Raising a lower bound one three-body moment at a time: H₄⁻ on a cubic lattice with spacing 1.25 Å

H₄⁻, on the sites (0,0,0), (0,0,1), (1,0,0), (1,1,0) of a cubic lattice with spacing 1.25 Å. We keep all 5 electrons, in 4 localized ROHF/cc-pVDZ orbitals of the doublet. Filled in the mean field: 1 = σ(H1–H2), 2 = σ(H3–H4). Half filled: 3 = s(H1) − s(H2) + s(H3) − s(H4). Empty: 4 = s(H1) − s(H2) − s(H3) + s(H4).

Let a_p and b_p remove an up and a down electron from orbital p, and E_pq = a_p†a_q + b_p†b_q. Then H = Σ h_pq E_pq + ½ Σ (pq|rs) (E_pq E_rs − δ_qr E_ps) is defined by these rounded integrals, with h_pq = h_qp and (pq|rs) = (qp|rs) = (rs|pq). Any others are set to zero. That can drop small repulsion integrals, apart from their mean field, which we add to h. With that and the rounding, this H is only a model of the active space. Energies are in millihartree.
h11 = −1568, h22 = −1568, h33 = −1202, h44 = −1229, h12 = −170, h13 = −50, h14 = −36, h23 = −50, h24 = 36
(11|11) = 497, (11|22) = 292, (11|33) = 343, (11|44) = 409, (22|22) = 497, (22|33) = 343, (22|44) = 409, (33|33) = 324, (33|44) = 357, (44|44) = 480
(12|12) = 17, (13|13) = 69, (14|14) = 78, (23|23) = 69, (24|24) = 78, (34|34) = 75
(11|12) = 18, (11|13) = −24, (11|14) = 24, (11|23) = 45, (11|24) = 8, (11|34) = 77, (22|12) = 18, (22|13) = 45, (22|14) = −8, (22|23) = −24, (22|24) = −24, (22|34) = −77, (33|12) = 12, (33|13) = 6, (33|23) = 6, (44|12) = 38, (44|13) = 44, (44|14) = 41, (44|23) = 44, (44|24) = −41
(12|13) = 21, (12|14) = 18, (12|23) = 21, (12|24) = −18, (13|14) = 52, (13|24) = −7, (13|34) = −21, (14|23) = 7, (14|24) = 15, (14|34) = 27, (23|24) = −52, (23|34) = 21, (24|34) = 27

E₀ is the lowest energy of this finite-basis H for N↑ = 3 up and N↓ = 2 down electrons. Write u_p = a_p†a_p and d_p = b_p†b_p for the occupations. ⟨H⟩ is linear in the moments, the expectation values of normal-ordered products, which make up the reduced density matrices (RDMs). As H is real, we can take the state to be real, so that a product and its adjoint have the same moment. Minimizing ⟨H⟩ over all values of the moments that meet a chosen set of necessary conditions is a semidefinite program, and gives a lower bound (the variational 2-RDM method, or bootstrap).

The N-representability conditions that we impose are:
- Sum rules: ⟨(N↑ − 3)X⟩ = ⟨(N↓ − 2)X⟩ = 0, where X is 1, a_p†a_q or b_p†b_q.
- Products of occupations have the moments of some probability distribution over determinants. Any other moment has the box bounds ±0.5.
- The square O†O has ⟨O†O⟩ ≥ 0 for every real combination O of the operators in a chosen basis, so that their moment matrix ⟨A†B⟩ is positive semidefinite. It has a block for each way of changing N↑ and N↓: a†a (with b†b and 1), a†b, b†a, aa, ba, bb, a†a†, a†b†, b†b†, a, b, a† and b†. Complete blocks give the P (pair), Q (hole pair) and G (particle–hole) conditions.

This H is small enough to diagonalize, so we do that first. To make a trial state, we take the main kets of the exact lowest state, and optimize and round their amplitudes. This trial state, which we don't normalize, gives an upper bound. In its kets, pq creates the singlet pair a_p†b_q† + a_q†b_p†, pp creates a_p†b_p†, and a lone p creates a_p†.
ψ = 100|11 22 3⟩ − 8|11 33 4⟩ − 8|11 44 3⟩ − 8|22 44 3⟩ + 7|22 33 4⟩ + 3|11 34 2⟩ + 3|11 44 2⟩ − 3|22 34 1⟩ + 3|22 44 1⟩ + |14 33 2⟩
Its energy is U ≈ −4136.877, and its correlation energy, counted from its first ket, is 25. The orbitals hold 1.98, 1.97, 1.01 and 0.04 electrons. By the gap we mean U minus the lower bound, and by a gain or loss a rise or fall of the lower bound.

Let T be a product that moves one or two electrons, and let Π project on a pattern of occupations of some spin orbitals that T leaves alone, its spectators. The Cauchy–Schwarz inequality gives |⟨ΠT⟩| ≤ √(⟨ΠT†T⟩⟨ΠTT†⟩), which is the condition from a 2×2 moment matrix. For T = a1†a2, say, T†T = u2(1 − u1) and TT† = u1(1 − u2). So the right side has the probabilities of the determinants that ΠT acts on and leads to, and our distribution gives both. With one spectator for a T that moves two electrons, or two for a T that moves one, the left sides for all the patterns share a single new three-body moment z: the average of T times the spectators' occupations. Each confines z to an interval, and if the intervals don't meet, the minimizer is ruled out.

We start with these operators in the basis:
Complete blocks: aa, ba, bb, a†a†, a†b†, b†b†
We also impose all these inequalities whose left sides have only one- and two-body moments: those with no spectator, and with one for a T that moves one electron, leaving out any whose ΠT vanishes on every determinant. The bound is then −4140.66.

At each step we add one three-body moment with its inequalities. A candidate's conflict is the highest lower end of its intervals minus the lowest upper end, which is never positive in a true state. We work it out for every new moment whose patterns can all occur. Where it is positive, we shortlist the moments with the largest conflicts, the best by a cheap score that uses ψ, and a few at random. We try each candidate by solving again, and keep the best. Those that we show or work through are picked afterwards: the winner, and a random sample of the others. Choices are made before rounding, and ties or very near ties are broken arbitrarily. Gains, losses and computed bounds follow from the rounded gaps, so a very small gain or loss shows as zero. Moments, matrix entries, weights and other diagnostics are each rounded from unrounded values, so they can disagree in the last digits, or show as zero when small. Numbers are computed in floating point unless they are called proved. Proved bounds are rounded outwards, and the windows between them come from the printed numbers, as do percentages. By the minimizer we mean the optimal moments, taken near their analytic centre if they aren't unique.

Step 1. The gap is 3.78. We try 15 candidates, and show 10.
The off-diagonal moments that lower the minimizer's energy most, relative to ψ, are ⟨b1†b3⟩ = 0.020 (0.000 in ψ; coefficient −100 in ⟨H⟩, counting every term with this moment), ⟨b2†b3⟩ = 0.020 (0.000 in ψ; coefficient −100 in ⟨H⟩), ⟨b1†b2†b4b3⟩ = 0.08 (0.01 in ψ; coefficient −28 in ⟨H⟩) and ⟨a1†b1†b4a4⟩ = −0.090 (−0.078 in ψ; coefficient 156 in ⟨H⟩).
The minimizer's likeliest determinants have these probabilities (and in ψ): u1u2u3d1d2 0.96 (0.97), u1u3u4d1d4 0.0059 (0.0062), u2u3u4d2d4 0.0059 (0.0062), u1u3u4d1d3 0.0045 (0.0062), u2u3u4d2d3 0.0045 (0.0048), u1u2u4d1d3 0.0037 (0.0009), u1u2u4d2d3 0.0037 (0.0009).
(a) Take T = a1†b2†b3a2 and z = ⟨d1T⟩. The minimizer has ⟨T⟩ = −0.00088 (0.0000 in ψ; coefficient 42 in ⟨H⟩).
For d1 = 1, |z| ≤ √(0.000079 × 0.00024) = 0.00014.
For d1 = 0, |⟨T⟩ − z| ≤ √(0.00250 × 0.000060) = 0.00039, so −0.00127 ≤ z ≤ −0.00049.
The conflict is 0.00035, and adding z gains 0.01.
(b) Take T = a2†b2†b4a4 and z = ⟨d3T⟩. The minimizer has ⟨T⟩ = −0.0899 (−0.078 in ψ; coefficient 156 in ⟨H⟩).
For d3 = 1, |z| ≤ √(0.0025 × 0.00108) = 0.0016.
For d3 = 0, |⟨T⟩ − z| ≤ √(0.005925 × 0.959) = 0.0754, so −0.1653 ≤ z ≤ −0.0145.
The conflict is 0.0129, and adding z gains 0.07.
Other candidates:
T | spectators | conflict | gain
b1†b4 | u4, d2 | 0.016 | 0.05
b1†b4 | u4, d3 | 0.016 | 0.05
a1†b1†b4a4 | d2 | 0.013 | 0.07
a1†b1†b4a4 | d3 | 0.013 | 0.07
b2†b4 | u4, d1 | 0.016 | 0.05
b2†b4 | u4, d3 | 0.016 | 0.05
b1†b2†b4b3 | u1 | 0.016 | 0.12
b1†b2†b4b3 | u4 | 0.045 | 0.77
We keep T = b1†b2†b4b3 with spectator u4.

Step 2. The gap is 3.01. We try 14 candidates, and show 9.
Take T = b1†b4 and z = ⟨u4d2T⟩. The minimizer has ⟨T⟩ = 0.045 (0.029 in ψ; coefficient −72 in ⟨H⟩), ⟨u4T⟩ = 0.001 (0.0000 in ψ; coefficient 82 in ⟨H⟩) and ⟨d2T⟩ = 0.047 (0.029 in ψ; coefficient 20 in ⟨H⟩).
For u4 = 1 and d2 = 1, |z| ≤ √(0.0088 × 0.00058) = 0.002.
For u4 = 1 and d2 = 0, |⟨u4T⟩ − z| ≤ √(0.0017 × 0.0075) = 0.004, so −0.003 ≤ z ≤ 0.005.
For u4 = 0 and d2 = 1, |⟨d2T⟩ − z| ≤ √(0.00028 × 0.96) = 0.016, so 0.031 ≤ z ≤ 0.063.
For u4 = 0 and d2 = 0, |⟨T⟩ − ⟨u4T⟩ − ⟨d2T⟩ + z| ≤ √(0.0017 × 0.0018) = 0.002, so 0.001 ≤ z ≤ 0.005.
The conflict is 0.029, and adding z gains 0.09.
Other candidates:
T | spectators | conflict | gain
a1†a4 | d1, d3 | 0.0049 | 0.01
a1†a4 | d3, d4 | 0.0043 | 0.01
a2†a4 | d2, d3 | 0.0049 | 0.01
a2†a4 | d3, d4 | 0.0043 | 0.01
b1†b4 | u1, d3 | 0.0057 | 0.01
b1†b4 | u4, d3 | 0.029 | 0.09
b2†b4 | u4, d3 | 0.029 | 0.09
b1†b3†b4b2 | u1 | 0.00074 | 0.00
We keep T = b1†b4 with spectators u4 and d2.

Step 3. The gap is 2.920. We try 13 candidates, and show 10.
Off the diagonal, the energy is lowered most by ⟨b1†b3⟩ = 0.025 (0.000 in ψ; coefficient −100 in ⟨H⟩), ⟨b2†b3⟩ = 0.024 (0.000 in ψ; coefficient −100 in ⟨H⟩), ⟨a2†b2†b4a4⟩ = −0.088 (−0.078 in ψ; coefficient 156 in ⟨H⟩) and ⟨a1†b1†b4a4⟩ = −0.087 (−0.078 in ψ; coefficient 156 in ⟨H⟩).
(a) Take T = b1†b2 and z = ⟨u1d4T⟩. The minimizer has ⟨T⟩ = 0.0014 (0.0002 in ψ; coefficient −340 in ⟨H⟩), ⟨u1T⟩ = 0.0022 (0.0009 in ψ; coefficient 36 in ⟨H⟩) and ⟨d4T⟩ = −0.0060 (0.000 in ψ; coefficient 46 in ⟨H⟩).
For u1 = 1 and d4 = 1, |z| ≤ √(0.00214 × 0.0090) = 0.0044.
For u1 = 1 and d4 = 0, |⟨u1T⟩ − z| ≤ √(0.00396 × 0.0096) = 0.0062, so −0.0040 ≤ z ≤ 0.0084.
For u1 = 0 and d4 = 1, |⟨d4T⟩ − z| ≤ √(0.0073 × 0) = 0.0000, so −0.0060 ≤ z ≤ −0.0060.
For u1 = 0 and d4 = 0, |⟨T⟩ − ⟨u1T⟩ − ⟨d4T⟩ + z| ≤ √(0.0049 × 0.000064) = 0.0006, so −0.0058 ≤ z ≤ −0.0046.
The conflict is 0.0020, and adding z gains 0.019.
(b) Take T = b2†b4 and z = ⟨u4d1T⟩. The minimizer has ⟨T⟩ = −0.041 (−0.029 in ψ; coefficient 72 in ⟨H⟩), ⟨u4T⟩ = −0.001 (0.0000 in ψ; coefficient −82 in ⟨H⟩) and ⟨d1T⟩ = −0.044 (−0.029 in ψ; coefficient −20 in ⟨H⟩).
For u4 = 1 and d1 = 1, |z| ≤ √(0.0090 × 0.00072) = 0.003.
For u4 = 1 and d1 = 0, |⟨u4T⟩ − z| ≤ √(0.0017 × 0.0082) = 0.004, so −0.005 ≤ z ≤ 0.003.
For u4 = 0 and d1 = 1, |⟨d1T⟩ − z| ≤ √(0 × 0.96) = 0.000, so −0.044 ≤ z ≤ −0.044.
For u4 = 0 and d1 = 0, |⟨T⟩ − ⟨u4T⟩ − ⟨d1T⟩ + z| ≤ √(0.0017 × 0.00069) = 0.001, so −0.005 ≤ z ≤ −0.003.
The conflict is 0.041, and adding z gains 0.161.
Other candidates:
T | spectators | conflict | gain
a1†a2 | d1, d3 | 0.0021 | 0.016
a1†a2 | d2, d3 | 0.0022 | 0.014
b1†b2 | u1, d3 | 0.0020 | 0.019
b1†b2 | u2, d3 | 0.0024 | 0.051
b1†b2 | u2, d4 | 0.0024 | 0.051
a3†b1†b4a4 | d2 | 0.0062 | 0.017
a3†b1†b4a4 | d3 | 0.0062 | 0.017
b2†b4 | u2, d1 | 0.0060 | 0.008
We keep T = b2†b4 with spectators u4 and d1.

Step 4. The gap is 2.759. We try 15 candidates, and show 6.
The minimizer's likeliest determinants have these probabilities (and in ψ): u1u2u3d1d2 0.96 (0.97), u1u3u4d1d4 0.0073 (0.0062), u2u3u4d2d4 0.0073 (0.0062), u1u3u4d1d3 0.0051 (0.0062), u2u3u4d2d3 0.0051 (0.0048), u1u2u4d1d3 0.0033 (0.0009), u1u2u4d2d3 0.0033 (0.0009).
Take T = b1†b2 and z = ⟨u1d3T⟩. The minimizer has ⟨T⟩ = 0.0011 (0.0002 in ψ; coefficient −340 in ⟨H⟩), ⟨u1T⟩ = 0.0022 (0.0009 in ψ; coefficient 36 in ⟨H⟩) and ⟨d3T⟩ = 0.0086 (0.000 in ψ; coefficient 24 in ⟨H⟩).
For u1 = 1 and d3 = 1, |z| ≤ √(0.00456 × 0.0095) = 0.0066.
For u1 = 1 and d3 = 0, |⟨u1T⟩ − z| ≤ √(0.00185 × 0.0091) = 0.0041, so −0.0019 ≤ z ≤ 0.0063.
For u1 = 0 and d3 = 1, |⟨d3T⟩ − z| ≤ √(0.0051 × 0.00010) = 0.0007, so 0.0079 ≤ z ≤ 0.0093.
For u1 = 0 and d3 = 0, |⟨T⟩ − ⟨u1T⟩ − ⟨d3T⟩ + z| ≤ √(0.0073 × 0) = 0.0000, so 0.0097 ≤ z ≤ 0.0097.
The conflict is 0.0034, and adding z gains 0.097.
Other candidates:
T | spectators | conflict | gain
b1†b2 | u1, d4 | 0.0034 | 0.097
b1†b2 | u2, d4 | 0.0034 | 0.097
a3†b1†b4a4 | d2 | 0.0054 | 0.011
a3†b2†b4a4 | d1 | 0.0054 | 0.011
a1†b3†b4a3 | d1 | 0.0012 | 0.008
We keep T = b1†b2 with spectators u1 and d3.

Step 5. The gap is 2.662. We try 15 candidates, and show 8.
Off the diagonal, the energy is lowered most by ⟨b1†b3⟩ = 0.023 (0.000 in ψ; coefficient −100 in ⟨H⟩), ⟨b2†b3⟩ = 0.021 (0.000 in ψ; coefficient −100 in ⟨H⟩), ⟨a2†b2†b4a4⟩ = −0.086 (−0.078 in ψ; coefficient 156 in ⟨H⟩) and ⟨a1†b1†b4a4⟩ = −0.086 (−0.078 in ψ; coefficient 156 in ⟨H⟩).
(a) Take T = a2†b2†b1a3 and z = ⟨d3T⟩. The minimizer has ⟨T⟩ = 0.00754 (0.0047 in ψ; coefficient 42 in ⟨H⟩).
For d3 = 1, |z| ≤ √(0.00505 × 0.003330) = 0.00410.
For d3 = 0, |⟨T⟩ − z| ≤ √(0.00713 × 0.001339) = 0.00309, so 0.00445 ≤ z ≤ 0.01063.
The conflict is 0.00035, and adding z gains 0.018.
(b) Take T = a3†b2†b4a4 and z = ⟨d1T⟩. The minimizer has ⟨T⟩ = −0.0391 (−0.029 in ψ; coefficient 54 in ⟨H⟩).
For d1 = 1, |z| ≤ √(0.001084 × 0.958) = 0.0322.
For d1 = 0, |⟨T⟩ − z| ≤ √(0.00051 × 0.0013) = 0.0008, so −0.0399 ≤ z ≤ −0.0383.
The conflict is 0.0061, and adding z gains 0.031.
Other candidates:
T | spectators | conflict | gain
b1†b2 | u2, d3 | 0.0017 | 0.015
a1†b1†b4a4 | d2 | 0.0037 | 0.013
a1†b1†b4a4 | d3 | 0.0037 | 0.013
a3†b1†b4a4 | d3 | 0.0052 | 0.026
a1†b2†b3a4 | d4 | 0.0084 | 0.005
a3†b2†b4a4 | d3 | 0.0060 | 0.031
We keep T = a3†b2†b4a4 with spectator d1.

Step 6. The gap is 2.631. We try 14 candidates, and show 9.
(a) Take T = a1†b1†b4a4 and z = ⟨d2T⟩. The minimizer has ⟨T⟩ = −0.0854 (−0.078 in ψ; coefficient 156 in ⟨H⟩).
For d2 = 1, |z| ≤ √(0.006452 × 0.958) = 0.0786.
For d2 = 0, |⟨T⟩ − z| ≤ √(0.00116 × 0.0013) = 0.0012, so −0.0866 ≤ z ≤ −0.0842.
The conflict is 0.0056, and adding z gains 0.034.
(b) Take T = a3†b1†b4a4 and z = ⟨d3T⟩. The minimizer has ⟨T⟩ = −0.0415 (−0.029 in ψ; coefficient 54 in ⟨H⟩).
For d3 = 1, |z| ≤ √(0.00031 × 0.0013) = 0.0006.
For d3 = 0, |⟨T⟩ − z| ≤ √(0.001481 × 0.958) = 0.0377, so −0.0792 ≤ z ≤ −0.0038.
The conflict is 0.0032, and adding z gains 0.009.
Other candidates:
T | spectators | conflict | gain
a1†a2 | d2, d3 | 0.0014 | 0.009
a1†a2 | d3, d4 | 0.00024 | 0.001
a1†b1†b4a4 | d3 | 0.0056 | 0.034
a1†b2†b3a4 | d1 | 0.011 | 0.005
a1†b2†b3a4 | d4 | 0.011 | 0.005
a2†b2†b4a4 | d1 | 0.0030 | 0.026
a2†b2†b4a4 | d3 | 0.0030 | 0.026
We keep T = a1†b1†b4a4 with spectator d2.

Step 7. The gap is 2.597. We try 16 candidates, and show 9.
Off the diagonal, the energy is lowered most by ⟨b1†b3⟩ = 0.023 (0.000 in ψ; coefficient −100 in ⟨H⟩), ⟨b2†b3⟩ = 0.020 (0.000 in ψ; coefficient −100 in ⟨H⟩), ⟨a2†b2†b4a4⟩ = −0.086 (−0.078 in ψ; coefficient 156 in ⟨H⟩) and ⟨u1b1†b3⟩ = 0.023 (0.000 in ψ; coefficient −48 in ⟨H⟩).
The minimizer's likeliest determinants have these probabilities (and in ψ): u1u2u3d1d2 0.96 (0.97), u2u3u4d2d4 0.0074 (0.0062), u1u3u4d1d4 0.0066 (0.0062), u1u3u4d1d3 0.0051 (0.0062), u2u3u4d2d3 0.0049 (0.0048), u1u2u4d2d3 0.0035 (0.0009), u1u2u4d1d3 0.0027 (0.0009).
(a) Take T = b1†b2 and z = ⟨u2d4T⟩. The minimizer has ⟨T⟩ = 0.00166 (0.0002 in ψ; coefficient −340 in ⟨H⟩), ⟨u2T⟩ = 0.00272 (0.0002 in ψ; coefficient 36 in ⟨H⟩) and ⟨d4T⟩ = −0.00526 (0.000 in ψ; coefficient 46 in ⟨H⟩).
For u2 = 1 and d4 = 1, |z| ≤ √(0.00940 × 0.002532) = 0.00488.
For u2 = 1 and d4 = 0, |⟨u2T⟩ − z| ≤ √(0.00988 × 0.004346) = 0.00655, so −0.00383 ≤ z ≤ 0.00927.
For u2 = 0 and d4 = 1, |⟨d4T⟩ − z| ≤ √(0 × 0.0066) = 0.00000, so −0.00526 ≤ z ≤ −0.00526.
For u2 = 0 and d4 = 0, |⟨T⟩ − ⟨u2T⟩ − ⟨d4T⟩ + z| ≤ √(0.000096 × 0.00511) = 0.00070, so −0.00490 ≤ z ≤ −0.00350.
The conflict is 0.00143, and adding z gains 0.013.
(b) Take T = a2†b2†b4a4 and z = ⟨d1T⟩. The minimizer has ⟨T⟩ = −0.0857 (−0.078 in ψ; coefficient 156 in ⟨H⟩).
For d1 = 1, |z| ≤ √(0.006606 × 0.958) = 0.0796.
For d1 = 0, |⟨T⟩ − z| ≤ √(0.00104 × 0.0015) = 0.0012, so −0.0869 ≤ z ≤ −0.0845.
The conflict is 0.0049, and adding z gains 0.031.
Other candidates:
T | spectators | conflict | gain
a1†a2 | d1, d2 | 0.0014 | 0.081
a1†a2 | d2, d4 | 0.0011 | 0.032
a1†a2 | d3, d4 | 0.0014 | 0.036
a3†b1†b4a4 | d2 | 0.0073 | 0.025
a3†b1†b4a4 | d3 | 0.0073 | 0.025
a2†b2†b4a4 | d3 | 0.0049 | 0.031
b3†b4 | u4, d1 | 0.00055 | 0.003
We keep T = a1†a2 with spectators d1 and d2.

Step 8. The gap is 2.516. We try 15 candidates, and show 8.
Take T = a1†a2 and z = ⟨d2d4T⟩. The minimizer has ⟨T⟩ = 0.00343 (0.0008 in ψ; coefficient −340 in ⟨H⟩), ⟨d2T⟩ = 0.00194 (0.0000 in ψ; coefficient 36 in ⟨H⟩) and ⟨d4T⟩ = 0.00226 (0.0000 in ψ; coefficient 76 in ⟨H⟩).
For d2 = 1 and d4 = 1, |z| ≤ √(0.0074 × 0.000000000007) = 0.00000.
For d2 = 1 and d4 = 0, |⟨d2T⟩ − z| ≤ √(0.00498 × 0.000397) = 0.00141, so 0.00053 ≤ z ≤ 0.00335.
For d2 = 0 and d4 = 1, |⟨d4T⟩ − z| ≤ √(0.000316 × 0.00778) = 0.00157, so 0.00069 ≤ z ≤ 0.00383.
For d2 = 0 and d4 = 0, |⟨T⟩ − ⟨d2T⟩ − ⟨d4T⟩ + z| ≤ √(0.000223 × 0.00510) = 0.00107, so −0.00030 ≤ z ≤ 0.00184.
The conflict is 0.00069, and adding z gains 0.005.
Other candidates:
T | spectators | conflict | gain
a1†a2 | d1, d3 | 0.0017 | 0.008
a1†a2 | d2, d3 | 0.0010 | 0.003
a1†a4 | d1, d2 | 0.00081 | 0.000
a2†a3 | d3, d4 | 0.0015 | 0.017
a3†b1†b4a4 | d2 | 0.0057 | 0.017
a3†b1†b4a4 | d3 | 0.0057 | 0.017
a2†b2†b4a4 | d1 | 0.0061 | 0.069
We keep T = a2†b2†b4a4 with spectator d1.

Step 9. The gap is 2.447. We try 15 candidates, and show 7.
Off the diagonal, the energy is lowered most by ⟨b1†b3⟩ = 0.021 (0.000 in ψ; coefficient −100 in ⟨H⟩), ⟨b2†b3⟩ = 0.018 (0.000 in ψ; coefficient −100 in ⟨H⟩), ⟨a2†b2†b4a4⟩ = −0.085 (−0.078 in ψ; coefficient 156 in ⟨H⟩) and ⟨a1†b1†b4a4⟩ = −0.085 (−0.078 in ψ; coefficient 156 in ⟨H⟩).
(a) Take T = b1†b2 and z = ⟨u2d4T⟩. The minimizer has ⟨T⟩ = 0.00214 (0.0002 in ψ; coefficient −340 in ⟨H⟩), ⟨u2T⟩ = 0.00300 (0.0002 in ψ; coefficient 36 in ⟨H⟩) and ⟨d4T⟩ = −0.00495 (0.000 in ψ; coefficient 46 in ⟨H⟩).
For u2 = 1 and d4 = 1, |z| ≤ √(0.00919 × 0.002402) = 0.00470.
For u2 = 1 and d4 = 0, |⟨u2T⟩ − z| ≤ √(0.01011 × 0.004128) = 0.00646, so −0.00346 ≤ z ≤ 0.00946.
For u2 = 0 and d4 = 1, |⟨d4T⟩ − z| ≤ √(0 × 0.0075) = 0.00000, so −0.00495 ≤ z ≤ −0.00495.
For u2 = 0 and d4 = 0, |⟨T⟩ − ⟨u2T⟩ − ⟨d4T⟩ + z| ≤ √(0.000241 × 0.00514) = 0.00111, so −0.00520 ≤ z ≤ −0.00298.
The conflict is 0.00149, and adding z gains 0.014.
(b) Take T = a3†b1†b4a4 and z = ⟨d2T⟩. The minimizer has ⟨T⟩ = −0.0431 (−0.029 in ψ; coefficient 54 in ⟨H⟩).
For d2 = 1, |z| ≤ √(0.000846 × 0.958) = 0.0285.
For d2 = 0, |⟨T⟩ − z| ≤ √(0.00109 × 0.0012) = 0.0011, so −0.0442 ≤ z ≤ −0.0420.
The conflict is 0.0135, and adding z gains 0.074.
Other candidates:
T | spectators | conflict | gain
a1†a2 | d2, d4 | 0.0013 | 0.007
a1†a3 | d1, d2 | 0.0014 | 0.024
a2†a3 | d1, d2 | 0.0015 | 0.023
a2†a3 | d3, d4 | 0.0015 | 0.023
a2†b1†b4a4 | d3 | 0.0035 | 0.002
We keep T = a3†b1†b4a4 with spectator d2.

Step 10. The gap is 2.373. We try 14 candidates, and show 9.
The minimizer's likeliest determinants have these probabilities (and in ψ): u1u2u3d1d2 0.96 (0.97), u1u3u4d1d4 0.0074 (0.0062), u2u3u4d2d4 0.0074 (0.0062), u1u3u4d1d3 0.0052 (0.0062), u2u3u4d2d3 0.0050 (0.0048), u1u2u4d2d3 0.0036 (0.0009), u1u2u4d1d3 0.0034 (0.0009).
Take T = a2†a3 and z = ⟨d1d2T⟩. The minimizer has ⟨T⟩ = 0.0017 (0.0000 in ψ; coefficient −100 in ⟨H⟩), ⟨d1T⟩ = 0.0024 (0.0000 in ψ; coefficient 90 in ⟨H⟩) and ⟨d2T⟩ = 0.0014 (0.0000 in ψ; coefficient −48 in ⟨H⟩).
For d1 = 1 and d2 = 1, |z| ≤ √(0.00010 × 0) = 0.0000.
For d1 = 1 and d2 = 0, |⟨d1T⟩ − z| ≤ √(0.0125 × 0.00505) = 0.0079, so −0.0055 ≤ z ≤ 0.0103.
For d1 = 0 and d2 = 1, |⟨d2T⟩ − z| ≤ √(0.00025 × 0.0053) = 0.0012, so 0.0002 ≤ z ≤ 0.0026.
For d1 = 0 and d2 = 0, |⟨T⟩ − ⟨d1T⟩ − ⟨d2T⟩ + z| ≤ √(0.00024 × 0.000029) = 0.0001, so 0.0020 ≤ z ≤ 0.0022.
The conflict is 0.0020, and adding z gains 0.036.
Other candidates:
T | spectators | conflict | gain
a1†a2 | d2, d3 | 0.0013 | 0.005
a1†a3 | d1, d2 | 0.0017 | 0.026
a1†a3 | d3, d4 | 0.0017 | 0.026
a2†a3 | d3, d4 | 0.0020 | 0.036
b1†b2 | u2, d3 | 0.0015 | 0.016
b1†b2 | u2, d4 | 0.0015 | 0.016
a2†b1†b4a4 | d2 | 0.0018 | 0.001
a2†b1†b4a4 | d3 | 0.0018 | 0.001
We keep T = a2†a3 with spectators d1 and d2.

Step 11. The gap is 2.337. We try 14 candidates, and show 10.
(a) Take T = a1†a3 and z = ⟨d1d2T⟩. The minimizer has ⟨T⟩ = 0.00147 (−0.0006 in ψ; coefficient −100 in ⟨H⟩), ⟨d1T⟩ = 0.00134 (−0.0003 in ψ; coefficient −48 in ⟨H⟩) and ⟨d2T⟩ = 0.00210 (−0.0003 in ψ; coefficient 90 in ⟨H⟩).
For d1 = 1 and d2 = 1, |z| ≤ √(0.000072 × 0.0000070) = 0.00002.
For d1 = 1 and d2 = 0, |⟨d1T⟩ − z| ≤ √(0.000280 × 0.00512) = 0.00120, so 0.00014 ≤ z ≤ 0.00254.
For d1 = 0 and d2 = 1, |⟨d2T⟩ − z| ≤ √(0.01237 × 0.005084) = 0.00793, so −0.00583 ≤ z ≤ 0.01003.
For d1 = 0 and d2 = 0, |⟨T⟩ − ⟨d1T⟩ − ⟨d2T⟩ + z| ≤ √(0.00029 × 0.000049) = 0.00012, so 0.00185 ≤ z ≤ 0.00209.
The conflict is 0.00183, and adding z gains 0.037.
(b) Take T = a2†b1†b4a4 and z = ⟨d2T⟩. The minimizer has ⟨T⟩ = 0.00218 (0.0000 in ψ; coefficient 30 in ⟨H⟩).
For d2 = 1, |z| ≤ √(0 × 0.96) = 0.00000.
For d2 = 0, |⟨T⟩ − z| ≤ √(0.000308 × 0.00145) = 0.00067, so 0.00151 ≤ z ≤ 0.00285.
The conflict is 0.00151, and adding z gains 0.001.
Other candidates:
T | spectators | conflict | gain
a1†a2 | d2, d3 | 0.00092 | 0.003
a1†a2 | d2, d4 | 0.00056 | 0.009
a1†a3 | d3, d4 | 0.0018 | 0.037
b1†b2 | u2, d3 | 0.0013 | 0.013
a2†b1†b4a4 | d3 | 0.0015 | 0.001
b2†b3 | u3, d4 | 0.00035 | 0.001
a2†b2†b3a4 | d4 | 0.00057 | 0.003
a1†b3†b4a3 | d1 | 0.00079 | 0.006
We keep T = a1†a3 with spectators d1 and d2.

With 11 three-body moments, the bound is −4139.177 and the gap is 2.300. We stop here to keep the program small. This is what each of the earlier moments is now worth:
T | spectators | gain when added | loss if removed now
b1†b2†b4b3 | u4 | 0.77 | 0.542
b1†b4 | u4, d2 | 0.09 | 0.289
b2†b4 | u4, d1 | 0.161 | 0.302
b1†b2 | u1, d3 | 0.097 | 0.133
a3†b2†b4a4 | d1 | 0.031 | 0.098
a1†b1†b4a4 | d2 | 0.034 | 0.150
a1†a2 | d1, d2 | 0.081 | 0.111
a2†b2†b4a4 | d1 | 0.069 | 0.137
a3†b1†b4a4 | d2 | 0.074 | 0.090
a2†a3 | d1, d2 | 0.036 | 0.047
Adding all the 229 other such moments whose patterns can all occur would leave a gap of 2.246.
For comparison, complete P, Q and G conditions with our distribution over determinants but none of these inequalities would leave a gap of 0.439. Adding the T1 and T2 conditions as well, ⟨O†O + OO†⟩ ≥ 0 for every cubic O, would leave 0.430.

The sum-of-squares certificate for the conditions that we chose, rounded to rational numbers and verified in exact arithmetic, proves E₀ ≥ −4139.177.

With the trial state, we have proved −4139.177 ≤ E₀ ≤ −4136.877, a window of 2.300, or 9.2% of ψ's correlation energy. Our earlier diagonalization gave E₀ ≈ −4137.307, so the lower bound is off by 1.870 and the upper by 0.430.